Boundary terms in a cluster bound for the depleted Kondo model on the dimerized chain at n = 1/3

Spin-½ electrons move on an infinite one-dimensional lattice with sites A and B in each cell. Each site i of kind A also has a localized spin ½, labelled i′. Each cell's bonds, with the far end's cell offset in brackets, are of two types:
  α (strong): A–B, with t = 1
  β (weak): B–A(1), with t = 0.7
Each site has two bonds.

  H = −Σ_bonds t T_ij + Σ_sites J_K S_i·S_i′,

with T_ij = Σ_σ (c†_iσ c_jσ + h.c.), n_i = n_i↑ + n_i↓ and S_i the spin at i. Here J_K = 3 on A; J_K = 0 on B. There are n = 1/3 electrons per site, or 2/3 per cell, and e is the ground-state energy per site.

Take the cluster A0 B0 A1 B1, with sites numbered 1 to 4 in that order. Sites are named by position, so B1 is site B of cell 1. Which equalities between the means of equivalent operators raise its lower bound on e most, starting from equal weights?

Bounds are rounded outwards (lower ones down, upper ones up). Gaps and percentages come from the printed numbers.

Averaging a ground state over the lattice's symmetries keeps its energy and gives equivalent terms equal means. So if a cluster operator h has the same total coefficient, for each type of term, as one cell of H − μ Σ n_i, then 2e − (2/3)μ = ⟨h⟩, which is at least the lowest level λ of h over all sectors of particle number and Sᶻ. Each bound has its own best μ, and a cluster's means refer to a mixture of the lowest states of h with the right density. The cluster has the bonds α 12 34, β 23. Equal weights give
  h = −0.5(T_12 + T_34) − 0.7 T_23 + 1.5(S_1·S_1′ + S_3·S_3′) − μ[0.5(n_1 + n_2 + n_3 + n_4)],
and e ≥ −1.0281 at μ ≈ −2.55. The largest sector has 104 states. Some of the means that should agree are (uncertified)
  S_1·S_1′ −0.249, S_3·S_3′ −0.531;
  T_12 0.354, T_34 0.445;
  n_1 0.340, n_3 0.715;
  n_2 0.209, n_4 0.069.

Upper bounds come from trial states. Uncorrelated sites, filled at random so as to minimize just the on-site terms, have energy −0.75. A Fermi sea among frozen local spins (hardly any net spin) gives e ≤ −0.6219. Matrix-product states of bond dimension 16, 40 and 100 give e ≤ −0.9592, −0.9594 and −0.9595, the last with Sᶻ = 1/6 per cell. A gap is the distance from a lower bound to −0.9595, relative to the energy −0.75 + 0.9595 = 0.2095 gained over the uncorrelated sites.

If operators F and G are equivalent in the lattice, a multiple of F − G may be added to h, and the best one forces ⟨F⟩ = ⟨G⟩. We write d_i = n_i↑ n_i↓, X_ij = Σ_σ (c†_iσ c_jσ + h.c.) n_i,−σ and S_ij = ½ c†_i σ c_j + h.c. (σ being the Pauli matrices). For the five types of operator whose means disagree most, among simple ones on up to three orbitals, imposing just the most violated relation gives
  n_3 − n_1, with mean 0.375: e ≥ −1.0113;
  S_1·S_1′ − S_3·S_3′, with mean 0.282: e ≥ −1.0115;
  n_2 − n_4, with mean 0.140: e ≥ −1.0133;
  S_1′·S_12 − S_3′·S_34, with mean 0.119: e ≥ −1.0251;
  T_34 − T_12, with mean 0.091: e ≥ −1.0271.
Each step below makes such trials and keeps the best, reoptimizing all coefficients. An arrow is a translation, and ~ another symmetry.
step | F | G | their sites | ⟨F⟩, ⟨G⟩ before | both after | lower bound | its rise as a share of the starting gap
1 | n_3 | n_1 | A1 → A0 | 0.715, 0.340 | 0.530 | −1.0113 | 24%
2 | n_2 | n_4 | B0 → B1 | 0.216, 0.058 | 0.131 | −0.9916 | 29%
3 | T_34 | T_12 | A1 B1 → A0 B0 | 0.528, 0.396 | 0.472 | −0.9759 | 23%
4 | S_1′·S_2 | S_3′·S_4 | A0 B0 → A1 B1 | −0.066, −0.092 | −0.068 | −0.9729 | 4.4%
5 | X_12 | X_34 | A0 B0 → A1 B1 | 0.005, 0.0002 | 0.004 | −0.9727 | 0.3%
6 | S_3·S_3′ | S_1·S_1′ | A1 → A0 | −0.395, −0.399 | −0.398 | −0.9722 | 0.7%
7 | S_1′·S_12 | S_3′·S_34 | A0 B0 → A1 B1 | −0.324, −0.334 | −0.327 | −0.9710 | 1.7%
8 | n_4 S_3·S_3′ | n_2 S_1·S_1′ | B1 A1 → B0 A0 | −0.005, −0.011 | −0.011 | −0.9705 | 0.7%
9 | d_4 | d_2 | B1 → B0 | 0.004, 0.001 | 0.001 | −0.9705 | 0%

At step 2 the largest mismatch, 0.161 between T_12 and T_34, would have gained 0.0044, against 0.0197 for the one kept. Steps 4, 5, 7, 8 and 9 bring in operators that h did not contain. Rounded to three decimals, the final certificate, at μ = −2.563, adds to h
  1.187(n_3 − n_1) + 1.003(n_2 − n_4) − 0.196(T_34 − T_12) + 0.085(S_1′·S_2 − S_3′·S_4) − 0.194(X_12 − X_34) + 1.593(S_3·S_3′ − S_1·S_1′) + 0.648(S_1′·S_12 − S_3′·S_34) + 0.281(n_4 S_3·S_3′ − n_2 S_1·S_1′) + 0.128(d_4 − d_2).
With 0, 1, 2, … electrons the lowest levels are about 0.00, −0.232, −0.232, −0.232, −0.231, −0.05, 2.32, 4.71, 10.25. The proved minimum gives e ≥ [−0.2324 − 2.563 × 2/3]/2 ≥ −0.9706. A separate certificate, not shown, has less rounded coefficients, and its own minimum over all particle numbers gives −0.9705.

Optimizing the weights of H's terms imposes 4 relations and gives −0.9759. Whole families (on any orbitals, primed or not), with P_ij = c†_i↑ c†_i↓ c_j↓ c_j↑ + h.c. and Y_ij = Σ_σ (c†_iσ c_jσ + h.c.)(n_i,−σ − n_j,−σ)², add to that:
family | more relations | lower bound | share of that gap closed
+ S_k·S_ij | 1 | −0.9710 | 30%
+ S_i·S_j | 2 | −0.9726 | 20%
+ X_ij | 2 | −0.9741 | 11%
+ n_k S_i·S_j | 2 | −0.9744 | 9.1%
+ Y_ij | 1 | −0.9746 | 7.9%
+ P_ij | 1 | −0.9755 | 2.4%
+ d_i | 2 | −0.9758 | 0.6%
+ n_i n_j | 1 | −0.9758 | 0.6%
+ the families on up to two orbitals together | 12 | −0.9715 | 27%
+ the families on up to three orbitals together | 17 | −0.9703 | 34%
The single families' largest mismatches at the optimized weights are S_1′·S_12 −0.326 against S_3′·S_34 −0.359; S_1′·S_2 −0.066 against S_3′·S_4 −0.092; X_12 0.007 against X_34 −0.002; n_1 S_1′·S_2 0.002 against n_3 S_3′·S_4 −0.004; Y_12 0.014 against Y_34 −0.002; P_12 0.002 against P_34 −0.001; d_2 0.001 against d_4 0.0001; n_1 n_2 0.015 against n_3 n_4 0.013.
The families n_i d_j, d_i d_j and d_k S_i·S_j, with five relations in all, gain next to nothing alone and have no row. The last row took 0.3 s from a warm start, and the nine chosen relations reach 99.7% of its gain over their starting point.

The gap 0.0108 of the best bound splits among the terms of H by the difference of their uncertified means:
term | coefficient per site | mean in the bound | in the best trial state | part of the gap
S_i·S_i′ on A | 1.5 | −0.40020 | −0.40658 | −0.00957
T_ij on α bonds | −0.5 | 0.46067 | 0.44679 | 0.00694
T_ij on β bonds | −0.35 | 0.39883 | 0.36073 | 0.01334
These approximate parts add up to 0.01071.

Result: −0.9703 ≤ e ≤ −0.9595, a gap of 5.2%. The lower bound comes from adding the families on up to three orbitals together, by a separate certificate that is not shown.